Ground-state bootstrap of a double well coupled to three harmonic modes

On the whole of ℝ⁴, with ħ = 1, H = ½(p_x² + p_y² + p_z² + p_w²) + V and
  V = 0.25(x² − 2)² + (y − x)² + 0.5(z − y)² + 0.5w² + 0.25x²w².
Bound the ground energy E₀ on both sides.

Bounds, including derived ones, are rounded outwards (lower ones down, upper ones up). Widths, growth factors and percentages come from the printed numbers, and keep two significant digits.

Expanded, V = 0.25x⁴ + 0.25x²w² − 2xy + 1.5y² − yz + 0.5z² + 0.5w² + 1. The ground state is invariant under w → −w and (x, y, z) → (−x, −y, −z). The partial derivatives of V are
  V_x = x³ + 0.5xw² − 2y
  V_y = −2x + 3y − z
  V_z = −y + z
  V_w = 0.5x²w + w
Stationarity, ⟨[H, O]⟩ = 0, gives
  O = xp_x: ⟨p_x²⟩ = ⟨x⁴⟩ + 0.5⟨x²w²⟩ − 2⟨xy⟩
  O = yp_y: ⟨p_y²⟩ = −2⟨xy⟩ + 3⟨y²⟩ − ⟨yz⟩
  O = zp_z: ⟨p_z²⟩ = −⟨yz⟩ + ⟨z²⟩
  O = wp_w: ⟨p_w²⟩ = 0.5⟨x²w²⟩ + ⟨w²⟩
  O = xp_y − yp_x: −⟨x³y⟩ − 0.5⟨xyw²⟩ − 2⟨x²⟩ + 3⟨xy⟩ − ⟨xz⟩ + 2⟨y²⟩ = 0
  O = xp_z − zp_x: −⟨x³z⟩ − 0.5⟨xzw²⟩ − ⟨xy⟩ + ⟨xz⟩ + 2⟨yz⟩ = 0
So E₀ = ⟨ε⟩, with ε = 0.75x⁴ + 0.75x²w² − 4xy + 3y² − 2yz + z² + w² + 1.

Every state has ⟨O†O⟩ ≥ 0, and the ground state also has ⟨O†[H, O]⟩ ≥ 0, as O cannot lower its energy. For O = ∂_x + W, with a polynomial W, these are ⟨P⟩ ≥ 0 and ⟨N⟩ ≥ 0, where
  P = xV_x + W² − W_x, N = ½V_xx − 2WV_x + 0.5|∇W|², and likewise in the other variables.

From below:
  O = ∂_x + 1.1x − 0.8y − 0.2z: P₁ = x⁴ + 0.5x²w² + 1.21x² − 3.76xy − 0.44xz + 0.64y² + 0.32yz + 0.04z² − 1.1
  O = ∂_y − 0.8x + 1.4y − 0.5z: P₂ = 0.64x² − 4.24xy + 0.8xz + 4.96y² − 2.4yz + 0.25z² − 1.4
  O = ∂_z − 0.2x − 0.5y + 0.8z: P₃ = 0.04x² + 0.2xy − 0.32xz + 0.25y² − 1.8yz + 1.64z² − 0.8
  O = ∂_w + w: P₄ = 0.5x²w² + 2w² − 1
  ε − 0.5P₁ − 0.5P₂ − 0.5P₃ − 0.5P₄ = 0.25x⁴ + 0.25x²w² − 0.945x² − 0.1xy − 0.02xz + 0.075y² − 0.06yz + 0.035z² + 3.15
This equals 2.1 + 0.25x²w² + Σ vᵀGv, where the positive pivots of G's Gaussian elimination show that it is a sum of squares:
  v = (x², 1), G = [0.25, −0.5095; −0.5095, 1.05], pivots ≈ 0.25, 0.012
  v = (z, y, x), G = [0.035, −0.03, −0.01; −0.03, 0.075, −0.05; −0.01, −0.05, 0.074], pivots ≈ 0.035, 0.049, 0.0015
Hence E₀ ≥ 2.1.

Give weight 1 to x and w and weight 2 to y, z and each momentum. Both conditions, for all O up to a total weight, and stationarity, for products of two such O, form a semidefinite program in the moments. Its least and greatest ⟨H⟩ bound E₀, and its duals are checked exactly. The width between the bounds is relative to the zero-point energy, E₀ − min V ≈ 2.88.

constraints | free moments | lower | upper | width | seconds
⟨V⟩ with position moments only | 10 | 0 | none | — | 0.09
weight 2, without ⟨O†[H, O]⟩ ≥ 0 | 9 | 2.17 | none | — | 0.1
weight 2 (12 operators) | 9 | 2.17 | 3.07 | 0.31 | 0.2
weight 3 (28 operators) | 36 | 2.825 | 3.01 | 0.064 | 0.5
weight 4 (72 operators) | 77 | 2.88351 | 2.8931 | 0.0033 | 5
weight 5 (144 operators) | 226 | 2.884081 | 2.884175 | 3.3×10⁻⁵ | 75

Trial states give E₀ ≤ 3.16 (Hartree product) and E₀ ≤ 2.884098 (26 oscillator states a variable). The bootstrap's upper bound passes the first at weight 2.

With constraints left out at weight 4, each bound's distance from the opposite end of the best interval, [2.884081, 2.884098], grows by the factor in brackets:

restriction | lower | upper
momenta appear in no product | 2.78 (×180) | 3.03 (×16)
no O above weight 2 mixes variables | 2.848 (×61) | 2.970 (×9.5)
no O above weight 2 mixes three variables | 2.88347 (×1.1) | 2.8937 (×1.1)
⟨O†O⟩ only without momenta | 2.32 (×960) | 2.938 (×6.0)
no O of weight 4 acts on y | 2.8781 (×10) | 2.933 (×5.4)

The same constraints bound other means. The further columns are uncertified.

mean of | certified at weight 4 | a loose optimum at weight 2, without ⟨O†[H, O]⟩ ≥ 0 | Hartree product state
x² | [1.027, 1.063] | 2.025 | 1.32
y² | [1.049, 1.097] | 1.99 | 1.34
z² | [1.231, 1.287] | 2.14 | 1.55
w² | [0.4129, 0.4154] | 0.50 | 0.39
xy | [0.800, 0.843] | 1.77 | 1.05
z²w² | [0.490, 0.511] | not fixed | 0.60
y²w² | [0.408, 0.426] | not fixed | 0.52
x⁴ | [2.15, 2.26] | 4.101 | 2.84
p_x² | [0.743, 0.767] | 0.57 | 0.99

The loose optimum has ⟨x⁴⟩/⟨x²⟩² = 1.00, as if |x| took a single value, while the true ratio is in [1.90, 2.15]. The covariance of x and y is in [0.800, 0.843], so they are correlated. A Gaussian with variances 0.25, 0.29, 0.5 and 0.39, centred at (−1, −1, −1, 0), gives E₀ ≤ 3.176, above the best upper bound by 10% of the zero-point energy.